Smearing bounds for a quantum plasma of three species

Point charges Z fill space on a rigid background of charge density −3/(4πr_s³), with Coulomb forces, in Hartree units. We bound the ground-state energy per particle, ε, at r_s = 0.015, 0.3, 1 and 8.

Species | Fixed share | Z | Mass | Statistics
A | 0.4 | 2 | 1 | Fermi, four flavours
B | 0.2 | 4 | 2 | Bose
C | 0.4 | 5 | 8 | Fermi, two flavours

Bounds are rounded outwards (lower ones down, upper ones up) unless marked "about", and each species' trial energy is rounded up. Gaps come from the printed numbers.

Following Lieb and Narnhofer, smear each charge over a radius R, with a share Q(y) of it within yR. By Newton's theorem that lowers the repulsion, and with the self-energies Z²α/R added the electrostatic energy is positive. Here α = (1 + ∫₀¹Q²/y² dy)/2. The background costs ZβR²/(2r_s³) more, with β = ∫₀¹y² dQ. The best R = r_s∛(Zα/β) bounds the potential energy by −cZ^(5/3)/r_s, where c = (3/2)∛(α²β).

(a) The density ∝ y²(1 + 5y²)(1 − y²)² has Q = (77/32)y⁵ + (165/32)y⁷ − (385/32)y⁹ + (175/32)y¹¹, so Q²/y² = (5929/1024)y⁸ + (12705/512)y¹⁰ − (32065/1024)y¹² − (25025/256)y¹⁴ + (205975/1024)y¹⁶ − (67375/512)y¹⁸ + (30625/1024)y²⁰. Then 2α = 1 + 5929/9216 + 1155/512 − 32065/13312 − 5005/768 + 205975/17408 − 67375/9728 + 4375/3072 = 49280/37791, and β = 55/32 + 385/96 − 315/32 + 1925/416 = 20/39. So ∛(α/β) = 1.083 and c ≤ 0.9028.

(b) The density ∝ y²(1 + 5y)(1 − y⁶) has Q = (132/347)y⁵ + (550/347)y⁶ − (60/347)y¹¹ − (275/347)y¹², so Q²/y² = (17424/120409)y⁸ + (145200/120409)y⁹ + (302500/120409)y¹⁰ − (15840/120409)y¹⁴ − (138600/120409)y¹⁵ − (302500/120409)y¹⁶ + (3600/120409)y²⁰ + (33000/120409)y²¹ + (75625/120409)y²². Then 2α = 1 + 1936/120409 + 14520/120409 + 27500/120409 − 1056/120409 − 17325/240818 − 302500/2046953 + 1200/842863 + 1500/120409 + 75625/2769407 = 776278091/659118866, and β = 660/2429 + 825/694 − 660/4511 − 1650/2429 = 40095/63154. So ∛(α/β) = 0.9752 and c ≤ 0.9058.

(c) The density ∝ y³(1 + 2y³) has Q = (3/7)y⁶ + (4/7)y⁹, so Q²/y² = (9/49)y¹⁰ + (24/49)y¹³ + (16/49)y¹⁶. Then 2α = 1 + 9/539 + 12/343 + 16/833 = 68688/64141, and β = 9/28 + 36/77 = 243/308. So ∛(α/β) = 0.8788 and c ≤ 0.9140.

The uniform ball has α = β = 3/5 and c = 9/10, the best of these. Here ⟨Z^(5/3)⟩ = 0.4 × 3.174802 + 0.2 × 10.07937 + 0.4 × 14.62009 = 9.133831, which one radius for all would raise to ∛(⟨Z²⟩²⟨Z⟩) = ∛(14.8² × 3.6) = 9.238653. Ideal Fermi seas bound the kinetic energy by (0.4 × 0.1608772 + 0.4 × 0.03192208)/r_s² = 0.07711971/r_s². From above, fermions take the best of a Fermi sea, a polarized one and a polarized determinant of Gaussians on a bcc lattice while bosons take a Bogoliubov state or a bcc crystal of Gaussians. The species are either mixed but independent, or apart in neutral domains, and the table has each one's energy per particle.

r_s | 0.015 | 0.3 | 1 | 8
ε ≥, uniform balls of one radius | −211.6 | −26.86 | −8.238 | −1.039
ε ≥, (a) | −207.0 | −26.63 | −8.169 | −1.030
ε ≥, (b) | −208.9 | −26.73 | −8.197 | −1.033
ε ≥, (c) | −213.9 | −26.98 | −8.272 | −1.043
ε ≥, uniform balls with R ∝ ∛Z | −205.3 | −26.55 | −8.144 | −1.027
A mixed | 668.4 (sea) | −0.54 (sea) | −0.726 (crystal) | −0.171 (crystal)
B mixed | −122.6 (Bogoliubov) | −12.14 (crystal) | −4.469 (crystal) | −0.639 (crystal)
C mixed | −237.3 (polarized) | −30.51 (crystal) | −9.882 (crystal) | −1.305 (crystal)
ε ≤, mixed | 148.0 | −14.84 | −5.137 | −0.718
A apart | 1872.0 (sea) | 1.03 (sea) | −0.727 (polarized) | −0.261 (crystal)
B apart | −191.2 (Bogoliubov) | −17.23 (crystal) | −6.901 (crystal) | −1.034 (crystal)
C apart | −236.6 (sea) | −36.43 (crystal) | −11.912 (crystal) | −1.584 (crystal)
ε ≤, apart | 616.0 | −17.60 | −6.435 | −0.944
best gap/(0.9⟨Z^(5/3)⟩/r_s) | 64% | 33% | 21% | 8.1%

With each species in its own neutral domain, the kinetic bound becomes about 0.1942944/r_s², so ε ≥ 315.5 at r_s = 0.015. That exceeds the upper bound, so there they don't separate in that way.